A ground-state bootstrap for a spin-½ chain with XXX and XZX terms

Each site n ∈ ℤ has a spin ½, with Pauli matrices Xₙ, Yₙ, Zₙ, and

H = Σₙ [XₙXₙ₊₁Xₙ₊₂ + 0.75 XₙZₙ₊₁Xₙ₊₂].

Without a trial state, bound ⟨XₙZₙ₊₁Xₙ₊₂⟩ and the energy per site, e, in every translation-invariant ground state.

Bounds are rounded outwards (lower ones down, upper ones up). Widths and percentages come from the printed bounds.

A ground state is stationary and no local operator A can lower its energy, so ⟨[H, A]⟩ = 0 and ⟨A†[H, A]⟩ ≥ 0. Here

[H, Xₙ] = 2i(0.75Xₙ₋₁YₙXₙ₊₁),
[H, Yₙ] = 2i(Xₙ₋₂Xₙ₋₁Zₙ + 0.75Xₙ₋₂Zₙ₋₁Zₙ − 0.75Xₙ₋₁XₙXₙ₊₁ + Xₙ₋₁ZₙXₙ₊₁ + ZₙXₙ₊₁Xₙ₊₂ + 0.75ZₙZₙ₊₁Xₙ₊₂),
[H, Zₙ] = 2i(−Xₙ₋₂Xₙ₋₁Yₙ − 0.75Xₙ₋₂Zₙ₋₁Yₙ − Xₙ₋₁YₙXₙ₊₁ − YₙXₙ₊₁Xₙ₊₂ − 0.75YₙZₙ₊₁Xₙ₊₂).

A semidefinite program over locally translation-invariant density matrices on three spins gives only ⟨XₙZₙ₊₁Xₙ₊₂⟩ ≤ 1. Each line adds one equation, or the real part of one inequality, rescaled and with its strings translated to the origin. It was picked for its gain and brevity, from up to 12 violated ones tried at that step. Its value at the previous optimum and the program's new bound follow. Any last steps that gained almost nothing are left out.
- A = X₁X₂: ⟨X₁Z₂X₃⟩ ≤ 0 (was 1.00), and now ⟨XₙZₙ₊₁Xₙ₊₂⟩ ≤ 0.001.

Starting afresh from e ≤ 1.251:
- A = Y₁: ⟨4X₁X₂X₃ + 3X₁Z₂X₃⟩ ≤ 0 (was 5.00), and now e ≤ 0.001.
The short conditions tried left ⟨XₙZₙ₊₁Xₙ₊₂⟩ ≥ −1 almost or wholly unchanged.

The state may be averaged over complex conjugation and over the Pauli strings that commute with H, which settles many equations. With the remaining ones that fit the window (for single strings A within it), and the inequalities of all A on k adjacent spins, the bounds are as follows. Widths are those of e, relative to the estimate |e| ≈ 1.10098 from the trial state below.

spins | k | equations | ⟨XₙZₙ₊₁Xₙ₊₂⟩ | e | width / |e| | time
3 | 2 | 1 | −1 to 0.001 | −1.251 to 0.001 | 114% | 0.09 s
4 | 2 | 1 | −0.912 to 0.001 | −1.120 to 0.001 | 102% | 0.08 s
5 | 3 | 4 | −0.845 to −0.285 | −1.120 to −0.864 | 23% | 0.3 s
6 | 4 | 36 | −0.736 to −0.291 | −1.120 to −0.923 | 18% | 7 s

A matrix-product state of bond dimension 16 has ⟨XₙZₙ₊₁Xₙ₊₂⟩ = −0.2937 and proves e ≤ −1.10098. On six spins:

conditions | ⟨XₙZₙ₊₁Xₙ₊₂⟩
equations only | −0.762 to 0.762
equations, k = 1 | −0.762 to 0.001
equations, k = 2 | −0.762 to 0.001
equations, k = 3 | −0.762 to −0.289
equations, k = 4 | −0.736 to −0.291
e ≤ −1.10098 only | −0.581 to −0.218
equations, k = 4, e ≤ −1.10098 | −0.440 to −0.291

On six spins positivity alone gives e ≥ −1.120, and commutators add nothing to these digits. Without a trial state, the best bounds are −0.736 ≤ ⟨XₙZₙ₊₁Xₙ₊₂⟩ ≤ −0.291 and −1.120 ≤ e ≤ −0.923. They come from the first table's row for six spins. The programs' certificates are not printed.